A lower bound worked in full for cyanodiazomethane (C₂HN₃), (4e, 4o)

The model geometry is planar Cs, with these bond lengths in Å: N1–N2 1.12; C1–N2 1.26; C1–C2 1.41; C2–N3 1.15; C1–H 1.08. Angles: N1–N2–C1 180°, C1–C2–N3 180°, C2–C1–N2 122°, H–C1–N2 120°. H is the Coulomb Hamiltonian of 4 electrons in the 4 natural orbitals of a ¹A′ CASSCF/cc-pVDZ solution, with 15 inner orbitals (13 a′, 2 a″) kept full.

Orbitals (Cs labels; main atomic weights):
1 (a′): σ(C1–N2); N2 2p 38%, C1 2p 32%
2 (a″): π(C1–N2); C1 2p 64%, N2 2p 21%
3 (a″): π*(N1–N2, C1–N2); N2 2p 40%, C1 2p 31%
4 (a′): σ*(C1–N2); C1 2p 33%, N2 2s 27%, C1 2s 23%

With E_pq = Σ_σ a†_pσ a_qσ, and leaving out the constant energy of the nuclei and inner orbitals, H = Σ h_pq E_pq + ½ Σ (pq|rs)(E_pq E_rs − δ_qr E_ps). The integrals below, rounded to whole millihartrees (mEh), define this finite model, whose lower bounds say nothing about the continuum. Those not related to them by permutation symmetry are zero.
h₁₁ = −2856, h₂₂ = −1876, h₃₃ = −1554, h₄₄ = −1532, h₁₄ = 24, h₂₃ = −48
(11|11) = 802, (22|22) = 459, (33|33) = 507, (44|44) = 753, (11|22) = 511, (11|33) = 538, (11|44) = 741, (22|33) = 454, (22|44) = 527, (33|44) = 550
(12|12) = 49, (13|13) = 28, (14|14) = 165, (23|23) = 133, (24|24) = 36, (34|34) = 48
(11|14) = −58, (11|23) = −19, (12|13) = −19, (12|24) = 12, (12|34) = 43, (13|24) = 21, (13|34) = −19, (14|22) = 27, (14|23) = 110, (14|33) = −32, (14|44) = −3, (22|23) = 55, (23|33) = −4, (23|44) = 32, (24|34) = 9

Enclose its lowest singlet energy E by a trial state and a certificate short enough to check.

Energy bounds are rounded outwards (lower ones down, upper ones up), and floors on eigenvalues and the certificate's constant are rounded down. Gaps come from the printed energies.

The determinant Φ with occupations |2200⟩ has E₀ = 2h₁₁ + 2h₂₂ + (11|11) + (22|22) + 4(11|22) − 2(12|12) = −6257. These orthogonal functions have its spin:
E₃₂²Φ/2, with coupling to Φ (23|23) = 133, lies −2h₂₂ + 2h₃₃ − (22|22) + (33|33) − 4(11|22) + 4(11|33) + 2(12|12) − 2(13|13) = 842 above it
E₃₂E₄₁Φ, with squared norm 4 and coupling to Φ −2(13|24) + 4(14|23) = 398
E₄₁²Φ/2, with coupling to Φ (14|14) = 165
On Φ and these, H − E₀ has the lower triangle [0; 133, 842; 398, 354, 7910; 165, 0, 354, 2689]. The coefficients 1, −0.13, −0.04, −0.06 give E ≤ −6257 − 44.273/1.0269 ≤ −6300.11. Full CI, which is numerically exact, gives E ≤ −6303.393, so the correlation energy E₀ − E is 46.393 mEh.

On 4 electrons, H is a sum over pairs of K = (h + h′)/3 + v, where h and h′ act on the pair's two electrons and v is their repulsion. A singlet has on average 3 singlet and 3 triplet pairs. Each costs at least K's lowest eigenvalue for its spin (the D condition). The normalized pair 11 has 2×(−2856)/3 + 802 = −1102.0, and 12 has (−2856 − 1876)/3 + 511 ± 49. Here are K's blocks, as rounded lower triangles, each with a floor on its eigenvalues that was proved by exact elimination.
Singlet 11, 14, 22, 23, 33, 44: [−1102.0; −70.7, −556.7; 49.0, 17.0, −791.7; −26.9, 64.0, 55.2, −556.3; 28.0, −26.9, 133.0, −28.3, −529.0; 165.0, 7.1, 36.0, 12.7, 48.0, −268.3] ≥ −1148.7
Singlet 12, 13, 24, 34: [−1017.3; −54.0, −904.0; 47.0, 153.0, −573.0; 131.0, −43.0, 25.0, −430.7] ≥ −1075.5
Triplet 12, 13, 24, 34: [−1115.3; −16.0, −960.0; −23.0, −67.0, −645.0; −89.0, 5.0, 7.0, −526.7] ≥ −1131.5
Triplet 14, 23: [−886.7; 22.0, −822.3] ≥ −893.5
So E ≥ −3×1148.7 − 3×1131.5 = −6840.6, a gap of 1158% of the correlation energy.

Holes give the Q condition. The full shell has the Fock elements F₁₁ = −2856 + 802 + 2×511 − 49 + 2×538 − 28 + 2×741 − 165 = 1284, F₂₂ = −1876 + 459 + 2×511 − 49 + 2×454 − 133 + 2×527 − 36 = 1349, F₃₃ = −1554 + 507 + 2×538 − 28 + 2×454 − 133 + 2×550 − 48 = 1828, F₄₄ = −1532 + 753 + 2×741 − 165 + 2×527 − 36 + 2×550 − 48 = 2608, F₁₄ = −40 and F₂₃ = 39, and the energy tr(h + F) = −749. Its 4 holes have −F for h and the same repulsion, and form 3 singlet and 3 triplet pairs.
Singlet 11, 14, 22, 23, 33, 44: [−54.0; −63.2, −391.3; 49.0, 17.0, −440.3; −26.9, 64.0, 59.4, −472.0; 28.0, −26.9, 133.0, −24.0, −711.7; 165.0, 14.6, 36.0, 12.7, 48.0, −985.7] ≥ −1021.9
Singlet 12, 13, 24, 34: [−317.7; −51.0, −471.3; 52.3, 153.0, −756.0; 131.0, −37.7, 28.0, −880.7] ≥ −917.7
Triplet 12, 13, 24, 34: [−415.7; −13.0, −527.3; −28.3, −67.0, −828.0; −89.0, −0.3, 10.0, −976.7] ≥ −990.7
Triplet 14, 23: [−721.3; 22.0, −738.0] ≥ −753.2
So E ≥ −749 − 3×1021.9 − 3×990.7 = −6786.8, a gap of 1042%.

Subtracting squares first does better. Let γ_pq = ⟨E_pq⟩ and Γ_pq,rs = Σ_στ ⟨a†_pσ a†_qτ a_sτ a_rσ⟩ = Γ_qp,sr = Γ_rs,pq in a real state, so that ⟨H⟩ = Σ h_pq γ_pq + ½ Σ (pr|qs) Γ_pq,rs. ‖B‖² is ⟨B†B⟩ summed over any spin components, P†_pq = a†_p↑a†_q↓ + a†_q↑a†_p↓ (one term if p = q), T†_pq creates a normalized triplet pair, and σ_pq = a†_p σ a_q with Pauli's matrices.
s₁ = ‖T†₁₄‖² = 3 − 1.5γ₁₁ − 1.5γ₄₄ + 0.5Γ₁₄,₁₄ − 0.5Γ₁₄,₄₁
s₂ = ‖P†₁₁ + 0.95P†₂₂ + 0.16P†₃₃ + 0.1P†₄₄‖² = 1.9381 − γ₁₁ − 0.9025γ₂₂ − 0.0256γ₃₃ − 0.01γ₄₄ + 0.5Γ₁₁,₁₁ + 0.45125Γ₂₂,₂₂ + 0.0128Γ₃₃,₃₃ + 0.005Γ₄₄,₄₄ + 0.95Γ₁₁,₂₂ + 0.16Γ₁₁,₃₃ + 0.1Γ₁₁,₄₄ + 0.152Γ₂₂,₃₃ + 0.095Γ₂₂,₄₄ + 0.016Γ₃₃,₄₄
s₃ = ‖P†₂₂ + 0.6P†₂₃ + 0.17P†₁₄ + 0.12P†₃₃‖² = 1.7922 − 0.0289γ₁₁ − 1.36γ₂₂ − 0.3744γ₃₃ − 0.0289γ₄₄ − 1.344γ₂₃ + 0.0289Γ₁₄,₁₄ + 0.0289Γ₁₄,₄₁ + 0.5Γ₂₂,₂₂ + 0.36Γ₂₃,₂₃ + 0.36Γ₂₃,₃₂ + 0.0072Γ₃₃,₃₃ + 0.34Γ₁₄,₂₂ + 0.204Γ₁₄,₂₃ + 0.204Γ₁₄,₃₂ + 0.0408Γ₁₄,₃₃ + 1.2Γ₂₂,₂₃ + 0.12Γ₂₂,₃₃ + 0.144Γ₂₃,₃₃
s₄ = ‖E₂₃ + 0.71E₁₄ + 0.2E₃₂ + 0.13E₄₁‖² = 0.0169γ₁₁ + 0.04γ₂₂ + γ₃₃ + 0.5041γ₄₄ + 0.521Γ₁₄,₄₁ + 1.04Γ₂₃,₃₂ + 0.1846Γ₁₁,₄₄ + 0.544Γ₁₂,₄₃ + 1.472Γ₁₃,₄₂ + 0.4Γ₂₂,₃₃
s₅ = ‖E₁₂ − 0.68E₃₄ + 0.67E₄₃ − 0.48E₂₁‖² = 0.2304γ₁₁ + γ₂₂ + 0.4489γ₃₃ + 0.4624γ₄₄ + 1.2304Γ₁₂,₂₁ + 0.9113Γ₃₄,₄₃ − 0.96Γ₁₁,₂₂ + 1.9928Γ₁₃,₂₄ − 2.0032Γ₁₄,₂₃ − 0.9112Γ₃₃,₄₄
s₆ = ‖P†₁₁ − 0.47P†₁₄ − 0.13P†₂₃ + 0.06P†₄₄‖² = 1.4792 − 1.2209γ₁₁ − 0.0169γ₂₂ − 0.0169γ₃₃ − 0.2245γ₄₄ + 0.9964γ₁₄ + 0.5Γ₁₁,₁₁ + 0.2209Γ₁₄,₁₄ + 0.2209Γ₁₄,₄₁ + 0.0169Γ₂₃,₂₃ + 0.0169Γ₂₃,₃₂ + 0.0018Γ₄₄,₄₄ − 0.94Γ₁₁,₁₄ − 0.26Γ₁₁,₂₃ + 0.06Γ₁₁,₄₄ + 0.1222Γ₁₄,₂₃ + 0.1222Γ₁₄,₃₂ − 0.0564Γ₁₄,₄₄ − 0.0156Γ₂₃,₄₄
s₇ = ‖P†₁₂ − 0.4P†₁₃ + 0.23P†₂₄ + 0.1P†₃₄‖² = 2.4458 − 1.16γ₁₁ − 1.0529γ₂₂ − 0.17γ₃₃ − 0.0629γ₄₄ − 0.38γ₁₄ + 0.754γ₂₃ + Γ₁₂,₁₂ + Γ₁₂,₂₁ + 0.16Γ₁₃,₁₃ + 0.16Γ₁₃,₃₁ + 0.0529Γ₂₄,₂₄ + 0.0529Γ₂₄,₄₂ + 0.01Γ₃₄,₃₄ + 0.01Γ₃₄,₄₃ − 0.8Γ₁₂,₁₃ + 0.46Γ₁₂,₂₄ − 0.8Γ₁₂,₃₁ + 0.2Γ₁₂,₃₄ + 0.46Γ₁₂,₄₂ + 0.2Γ₁₂,₄₃ − 0.184Γ₁₃,₂₄ − 0.08Γ₁₃,₃₄ − 0.184Γ₁₃,₄₂ − 0.08Γ₁₃,₄₃ + 0.046Γ₂₄,₃₄ + 0.046Γ₂₄,₄₃
s₈ = ‖E₁₄ + 0.09E₃₂ + 0.06E₄₁ − 0.03E₃₃‖² = 0.0036γ₁₁ + 0.0081γ₂₂ + 0.0009γ₃₃ + γ₄₄ − 0.0054γ₂₃ + 1.0036Γ₁₄,₄₁ + 0.0081Γ₂₃,₃₂ + 0.0009Γ₃₃,₃₃ + 0.12Γ₁₁,₄₄ + 0.18Γ₁₂,₄₃ + 0.0108Γ₁₃,₄₂ − 0.0636Γ₁₃,₄₃ − 0.0054Γ₂₃,₃₃
s₉ = ‖σ₁₄ + 0.13σ₂₃ − 0.07σ₄₁ − 0.05σ₃₂‖² = 0.0147γ₁₁ + 0.0075γ₂₂ + 0.0507γ₃₃ + 3γ₄₄ − 2.0098Γ₁₄,₁₄ − 1.0049Γ₁₄,₄₁ − 0.0388Γ₂₃,₂₃ − 0.0194Γ₂₃,₃₂ + 0.42Γ₁₁,₄₄ + 0.2364Γ₁₂,₃₄ + 0.1182Γ₁₂,₄₃ − 0.534Γ₁₃,₂₄ − 0.267Γ₁₃,₄₂ + 0.039Γ₂₂,₃₃
s₁₀ = ‖E₁₃ + 0.97E₂₄‖² = γ₃₃ + 0.9409γ₄₄ + Γ₁₃,₃₁ + 0.9409Γ₂₄,₄₂ + 1.94Γ₁₄,₃₂

In ⟨H⟩ − 292.5s₁ − 109s₂ − 92s₃ − 188s₄ − 59s₅ − 152s₆ − 42s₇ − 473.9s₈ − 85.9s₉ − 80.2s₁₀, these coefficients change:
constant: −3×292.5 − 1.9381×109 − 1.7922×92 − 1.4792×152 − 2.4458×42 ≥ −1581.2
γ₁₁: −2856 + 1.5×292.5 + 109 + 0.0289×92 − 0.0169×188 − 0.2304×59 + 1.2209×152 + 1.16×42 − 0.0036×473.9 − 0.0147×85.9 ≈ −2091.03
γ₂₂: −1876 + 0.9025×109 + 1.36×92 − 0.04×188 − 59 + 0.0169×152 + 1.0529×42 − 0.0081×473.9 − 0.0075×85.9 ≈ −1676.72
γ₃₃: −1554 + 0.0256×109 + 0.3744×92 − 188 − 0.4489×59 + 0.0169×152 + 0.17×42 − 0.0009×473.9 − 0.0507×85.9 − 80.2 ≈ −1806.52
γ₄₄: −1532 + 1.5×292.5 + 0.01×109 + 0.0289×92 − 0.5041×188 − 0.4624×59 + 0.2245×152 + 0.0629×42 − 473.9 − 3×85.9 − 0.9409×80.2 ≈ −1981.85
γ₁₄: 48 − 0.9964×152 + 0.38×42 ≈ −87.49
γ₂₃: −96 + 1.344×92 − 0.754×42 + 0.0054×473.9 ≈ −1.46
Γ₁₁,₁₁: 401 − 0.5×109 − 0.5×152 = 270.5
Γ₁₂,₁₂: 511 − 42 = 469
Γ₁₂,₂₁: 49 − 1.2304×59 − 42 ≈ −65.59
Γ₁₃,₁₃: 538 − 0.16×42 = 531.28
Γ₁₃,₃₁: 28 − 0.16×42 − 80.2 = −58.92
Γ₁₄,₁₄: 741 − 0.5×292.5 − 0.0289×92 − 0.2209×152 + 2.0098×85.9 ≈ 731.16
Γ₁₄,₄₁: 165 + 0.5×292.5 − 0.0289×92 − 0.521×188 − 0.2209×152 − 1.0036×473.9 + 1.0049×85.9 ≈ −212.22
Γ₂₂,₂₂: 229.5 − 0.45125×109 − 0.5×92 ≈ 134.31
Γ₂₃,₂₃: 454 − 0.36×92 − 0.0169×152 + 0.0388×85.9 ≈ 421.64
Γ₂₃,₃₂: 133 − 0.36×92 − 1.04×188 − 0.0169×152 − 0.0081×473.9 + 0.0194×85.9 ≈ −100.38
Γ₂₄,₂₄: 527 − 0.0529×42 ≈ 524.78
Γ₂₄,₄₂: 36 − 0.0529×42 − 0.9409×80.2 ≈ −41.68
Γ₃₃,₃₃: 253.5 − 0.0128×109 − 0.0072×92 − 0.0009×473.9 ≈ 251.02
Γ₃₄,₃₄: 550 − 0.01×42 = 549.58
Γ₃₄,₄₃: 48 − 0.9113×59 − 0.01×42 ≈ −6.19
Γ₄₄,₄₄: 376.5 − 0.005×109 − 0.0018×152 ≈ 375.68
Γ₁₁,₁₄: −116 + 0.94×152 = 26.88
Γ₁₁,₂₂: 49 − 0.95×109 + 0.96×59 = 2.09
Γ₁₁,₂₃: −38 + 0.26×152 = 1.52
Γ₁₁,₃₃: 28 − 0.16×109 = 10.56
Γ₁₁,₄₄: 165 − 0.1×109 − 0.1846×188 − 0.06×152 − 0.12×473.9 − 0.42×85.9 ≈ 17.33
Γ₁₂,₁₃: −38 + 0.8×42 = −4.4
Γ₁₂,₂₄: 24 − 0.46×42 = 4.68
Γ₁₂,₃₁: −38 + 0.8×42 = −4.4
Γ₁₂,₃₄: 42 − 0.2×42 − 0.2364×85.9 ≈ 13.29
Γ₁₂,₄₂: 54 − 0.46×42 = 34.68
Γ₁₂,₄₃: 220 − 0.544×188 − 0.2×42 − 0.18×473.9 − 0.1182×85.9 ≈ 13.87
Γ₁₃,₂₄: 86 − 1.9928×59 + 0.184×42 + 0.534×85.9 ≈ 22.02
Γ₁₃,₃₄: −38 + 0.08×42 = −34.64
Γ₁₃,₄₂: 220 − 1.472×188 + 0.184×42 − 0.0108×473.9 + 0.267×85.9 ≈ −31.19
Γ₁₃,₄₃: −64 + 0.08×42 + 0.0636×473.9 ≈ −30.5
Γ₁₄,₂₂: 24 − 0.34×92 = −7.28
Γ₁₄,₂₃: 86 − 0.204×92 + 2.0032×59 − 0.1222×152 ≈ 166.85
Γ₁₄,₃₂: 42 − 0.204×92 − 0.1222×152 − 1.94×80.2 ≈ −150.93
Γ₁₄,₃₃: −38 − 0.0408×92 ≈ −41.75
Γ₁₄,₄₄: −6 + 0.0564×152 ≈ 2.57
Γ₂₂,₂₃: 110 − 1.2×92 = −0.4
Γ₂₂,₃₃: 133 − 0.152×109 − 0.12×92 − 0.4×188 − 0.039×85.9 ≈ 26.84
Γ₂₂,₄₄: 36 − 0.095×109 ≈ 25.65
Γ₂₃,₃₃: −8 − 0.144×92 + 0.0054×473.9 ≈ −18.69
Γ₂₃,₄₄: 18 + 0.0156×152 ≈ 20.37
Γ₂₄,₃₄: 64 − 0.046×42 ≈ 62.07
Γ₂₄,₄₃: 18 − 0.046×42 ≈ 16.07
Γ₃₃,₄₄: 48 − 0.016×109 + 0.9112×59 ≈ 100.02
Sharing each, unrounded, among its equal moments gives new integrals, and a new K.
Singlet 11, 14, 22, 23, 33, 44: [−853.02; −1.62, −838.69; 2.09, −5.15, −849.19; 1.07, 7.96, −0.63, −839.82; 10.56, −29.52, 26.84, −13.56, −702.32; 17.33, −18.80, 25.65, 14.40, 100.02, −569.87] ≥ −854.55
Singlet 12, 13, 24, 34: [−852.51; −4.64, −826.83; 5.10, −4.58, −736.43; 13.58, −47.15, 38.82, −719.40] ≥ −853.90
Triplet 12, 13, 24, 34: [−721.32; −0.24, −708.99; −0.42, 26.61, −653.06; −0.29, 12.51, 22.76, −707.02] ≥ −721.34
Triplet 14, 23: [−414.25; 158.89, −639.06] ≥ −721.29
So E ≥ −1581.2 − 3×854.55 − 3×721.34 = −6308.87, a gap of 12%, and with the short trial state −6308.87 ≤ E ≤ −6300.11.

What each square buys, with the weights optimized afresh each time:
square | E ≥ with those up to it | E ≥ with all but it
s₁ | −6621 | −6612
s₂ | −6509 | −6395.8
s₃ | −6437.7 | −6371.1
s₄ | −6394.2 | −6366.8
s₅ | −6371.2 | −6314.1
s₆ | −6367.4 | −6366.7
s₇ | −6333.3 | −6359.5
s₈ | −6318.8 | −6333.3
s₉ | −6313.1 | −6315.5
s₁₀ | −6307.7 | −6313.1

A semidefinite program over all squares of aa, a†a† and a†a (DQG) certifies −6304.494 (a gap of 2.4%, in 0.04 s). Adding T1 and T2′, the sums of two squares of cubic operators whose three-electron terms cancel, gives −6303.403 (a gap of 0.022%, in 0.1 s).